Weighted clusters for the spin-1/2 ring-exchange model on a five-coordinated tetragonal net, J = (0.8, 0.8, 1), K = 0.05

Spins 1/2 sit on an infinite five-coordinated tetragonal net. Its 3D cell has eight sites (A1 to A8), and A8(0,−1,−1) is A8 shifted by (0,−1,−1) cells. Each cell's 20 bonds form three symmetry classes:
class 1, J₁ = 0.8: A1–A5, A1–A8(0,−1,−1), A2–A6(−1,0,−1), A2–A7, A3–A6, A3–A7(1,0,−1), A4–A5(0,1,−1), A4–A8 (making chains)
class 2, J₂ = 0.8: A1–A6(−1,0,0), A2–A8(0,0,−1), A3–A5(0,0,−1), A4–A7(1,0,0) (making dimers)
class 3, J₃ = 1: A1–A2, A1–A3, A2–A4, A3–A4, A5–A6, A5–A7(1,−1,0), A6–A8(1,−1,0), A7–A8 (making squares)
H = Σ J Sᵢ·Sⱼ + K Σ R counts each bond once, with K = 0.05 and ħ = 1. Each cell has a term R on the rings A1–A2–A6(−1,0,−1)–A8(0,−1,−1), A1–A3–A6–A5, A2–A4–A8–A7 and A3–A4–A5(0,1,−1)–A7(1,0,−1). It is the cyclic permutation of the four spins plus its inverse. Bound the ground-state energy per site, e.

Bounds are rounded outwards (lower ones down, upper ones up). Unless stated otherwise, gaps and percentages come from the printed numbers.

Let c₁, c₂, c₃ be the means of ⟨S·S⟩ over each class and r that of ⟨R⟩ over the rings. Then e = 0.8 c₁ + 0.4 c₂ + c₃ + 0.025 r. One bond has S·S = −3/4, 1/4 at total spin 0, 1, with levels −0.6, 0.2 in classes 1 and 2; −0.75, 0.25 in class 3. R lies between −2 and 2. Term by term, e ≥ −(3/2) × 0.6 − 0.75 − (1/2) × 0.1 = −1.7000.

Any state bounds e from above. These repeat a unit along the given cell vectors, perhaps with commuting or disjoint gates on top, so that interval arithmetic can evaluate them on the infinite lattice.
optimized unit | repeated by | e ≤
16 unentangled spins | (1,0,1) (1,0,−1) (0,1,1) | −0.55 + 10⁻⁶
one 16-site cluster | (1,0,1) (1,0,−1) (0,1,1) | −0.6372
one 16-site cluster joined by four 4-site gates | (1,0,1) (1,0,−1) (0,1,1) | −0.6656

For Anderson's cluster bound, spread one cell's total couplings, 6.4 for c₁, 3.2 for c₂, 8 for c₃ and 0.2 for r, over the matching terms in a cluster, to make an operator W. Averaged over its symmetry copies, ⟨W⟩ = 8e in the ground state, so e ≥ λ/8 for its lowest eigenvalue λ. The weights can be tuned, and other terms added with weights that cancel over equivalent places, since neither changes that average. These are six of 47 clusters tried with tuned weights, each the best trade-off of bound and simplicity in its size range, except V, picked as a weaker contrast:
I, A1 with its five neighbours and one further site: A1, A2, A3, A6(−1,0,0), A8(0,−1,−1), A5, A6
II, A1 with its five neighbours and three further sites: A1, A2, A3, A6(−1,0,0), A8(0,−1,−1), A5, A4, A6(−1,0,−1), A6
III, A1 with its five neighbours and five further sites: A1, A2, A3, A6(−1,0,0), A8(0,−1,−1), A5, A4, A6(−1,0,−1), A6, A5(0,0,−1), A8(0,−1,0)
IV, A1 with its five neighbours and seven further sites: A1, A2, A3, A6(−1,0,0), A8(0,−1,−1), A5, A4, A6(−1,0,−1), A6, A5(0,0,−1), A8(0,−1,0), A3(−1,0,0), A2(0,0,1)
V, a hexagon with seven of its 17 neighbours: A1, A2, A7, A8, A2(0,0,1), A6(−1,0,0), A4, A1(0,0,1), A8(0,−1,0), A3(−1,0,1), A5(−1,0,0), A3, A3(−1,0,0)
VI, A1 with its five neighbours and eight further sites: A1, A2, A3, A6(−1,0,0), A8(0,−1,−1), A5, A4, A6(−1,0,−1), A6, A5(0,0,−1), A8(0,−1,0), A2(0,−1,0), A4(0,−1,0), A3(−1,0,0)

The table has certified lower bounds on e, with the number of free weights in brackets. The gap is from a row's best bound to the best trial state's energy, relative to 0.6719, that state's depth below the infinite-temperature energy 0.00625.
cluster | sites | bonds by class | equal weights | tuned weights | added pair terms | added four-site terms | gap | seconds
I | 7 | 3+1+3 | −0.8300 | −0.7699 (4) | −0.7698 (5) | none free | 16% | <0.1
II | 9 | 4+1+6 | −0.8854 | −0.7681 (9) | −0.7680 (16) | −0.7678 (59) | 15% | 1
III | 11 | 4+2+7 | −0.8632 | −0.7653 (11) | −0.7587 (28) | not run | 14% | 0.9
IV | 13 | 6+2+7 | −0.8375 | −0.7586 (13) | −0.7419 (43) | not run | 11% | 9
V | 13 | 6+3+8 | −0.8442 | −0.7662 (15) | −0.7473 (46) | not run | 12% | 12
VI | 14 | 7+3+8 | −0.8363 | −0.7595 (16) | −0.7430 (55) | not run | 12% | 18
On IV, tuned weights close 46% of the gap from −0.8375 and added pair terms 9.7%.

Number the sites of IV from 1 to 13. Each row's terms share its weight evenly.
for | terms | equal weight | mean in a ground state of that W | tuned weight
c₁ | 1–5 | 16/15 | −0.307 | 2.5
c₁ | 1–6 | 16/15 | −0.283 | 2.43
c₁ | 2–8 | 16/15 | −0.313 | 0.32
c₁ | 3–9 | 16/15 | −0.235 | 0.45
c₁ | 4–12 | 16/15 | −0.369 | 0.35
c₁ | 4–13 | 16/15 | −0.369 | 0.35
c₂ | 1–4 | 1.6 | −0.316 | 2.79
c₂ | 3–10 | 1.6 | −0.576 | 0.41
c₃ | 1–2 | 8/7 | −0.294 | 3.05
c₃ | 1–3 | 8/7 | −0.231 | 3.27
c₃ | 2–7 | 8/7 | −0.529 | 0.26
c₃ | 3–7 | 8/7 | −0.284 | 0.46
c₃ | 4–11 | 8/7 | −0.392 | 0.42
c₃ | 5–8 | 8/7 | −0.575 | 0.29
c₃ | 6–9 | 8/7 | −0.604 | 0.25
r | 1–2–8–5 | 0.1 | 0.430 | 0.11
r | 1–3–9–6 | 0.1 | 0.115 | 0.09
Equal weights let c₃ be −0.604 on 6–9 but −0.231 on the equivalent 1–3. Tuning gives these two terms the weights 0.25 and 3.3, and both means become −0.368 in a mixture of the tuned W's lowest states. For total Sᶻ = 1/2, 3/2, 5/2, 7/2, 9/2, W's lowest levels are −6.0684, −6.0684, −5.8302, −5.4581, −4.9178, and no other sector goes below the least of them. With these rounded weights, interval Cholesky factorization proves W ≥ −6.0685, so e ≥ −0.7586.

That optimum still tells apart operators that the lattice makes equivalent. Added terms equalize the sets (a), (b) and (c) in turn, each the best of up to four tried, using eight of the 30 further free weights.
set | added terms | mean just before its turn | weight
(a) | S·S on 1–13 | 0.194 | −1.1
(a) | S·S on 4–5 | 0.236 | 0.39
(a) | S·S on 7–13 | 0.224 | 0.37
(a) | S·S on 9–10 | 0.245 | 0.34
(b) | S·S on 1–12 | 0.187 | −0.93
(b) | S·S on 4–6 | 0.237 | 0.95
(b) | S·S on 8–10 | 0.234 | −0.02
(c) | S·S on 1–10 | 0.198 | −0.19
(c) | S·S on 1–11 | 0.169 | −0.72
(c) | S·S on 2–4 | 0.230 | 0.63
(c) | S·S on 8–12 | 0.245 | 0.28
The 17 earlier weights are now 2.78, 2.73, 0.36, 0.62, −0.04, −0.05, 2.69, 0.51, 3.19, 3.48, 0.24, 0.54, 0.02, 0.33, 0.2, 0.11, 0.09. With this rounding, W ≥ −5.9894, so e ≥ −0.7487, a gain of 0.0099. With unrounded weights, the three steps bring 30%, 28% and 42% of the gain. The table's −0.7419 comes from a separate certificate, with all 43 free weights tuned to seven decimals.

The best lower bound is the table's entry for IV with added pair terms, whose certificate isn't printed. So −0.7419 ≤ e ≤ −0.6656, which is 0.1156 to 0.1919 below the unentangled state's −0.55. Diagonalizing 16 sites with periods (1,0,1) (1,0,−1) (0,1,1) gives an uncertified −0.7375.
uncertified mean | optimum of cluster IV | best trial state | difference × coefficient in e
c₁ | −0.3295 | −0.2956 | 0.0271
c₂ | −0.3109 | −0.2157 | 0.0381
c₃ | −0.3576 | −0.3468 | 0.0108
r | 0.1500 | 0.1568 | 0.0002
The last column adds up to 0.0762, which differs from cluster IV's gap of 0.0763 owing to rounding.

Retuning cluster IV, without added terms, at other values of K gives these bounds, beside its uncertified means:
K | e ≥ | c₁ | c₂ | c₃ | r
−0.55 | −0.9608 | −0.31 | −0.22 | −0.34 | 1.03
−0.35 | −0.8669 | −0.33 | −0.25 | −0.36 | 0.84
−0.15 | −0.7966 | −0.33 | −0.29 | −0.37 | 0.56
0.25 | −0.7707 | −0.29 | −0.37 | −0.33 | −0.46
0.45 | −0.8511 | −0.26 | −0.29 | −0.29 | −1.07
0.85 | −1.1036 | −0.24 | −0.17 | −0.26 | −1.38
Used as a trial state at another K, the original ground state has energy e + (0.5 r)(K − 0.05), which can't be below that row's bound. Since e ≤ −0.6656, K = 0.45 gives r ≥ (−0.8511 + 0.6656)/0.2 ≥ −0.928 and K = −0.55 gives r ≤ (−0.9608 + 0.6656)/(−0.3) ≤ 0.984.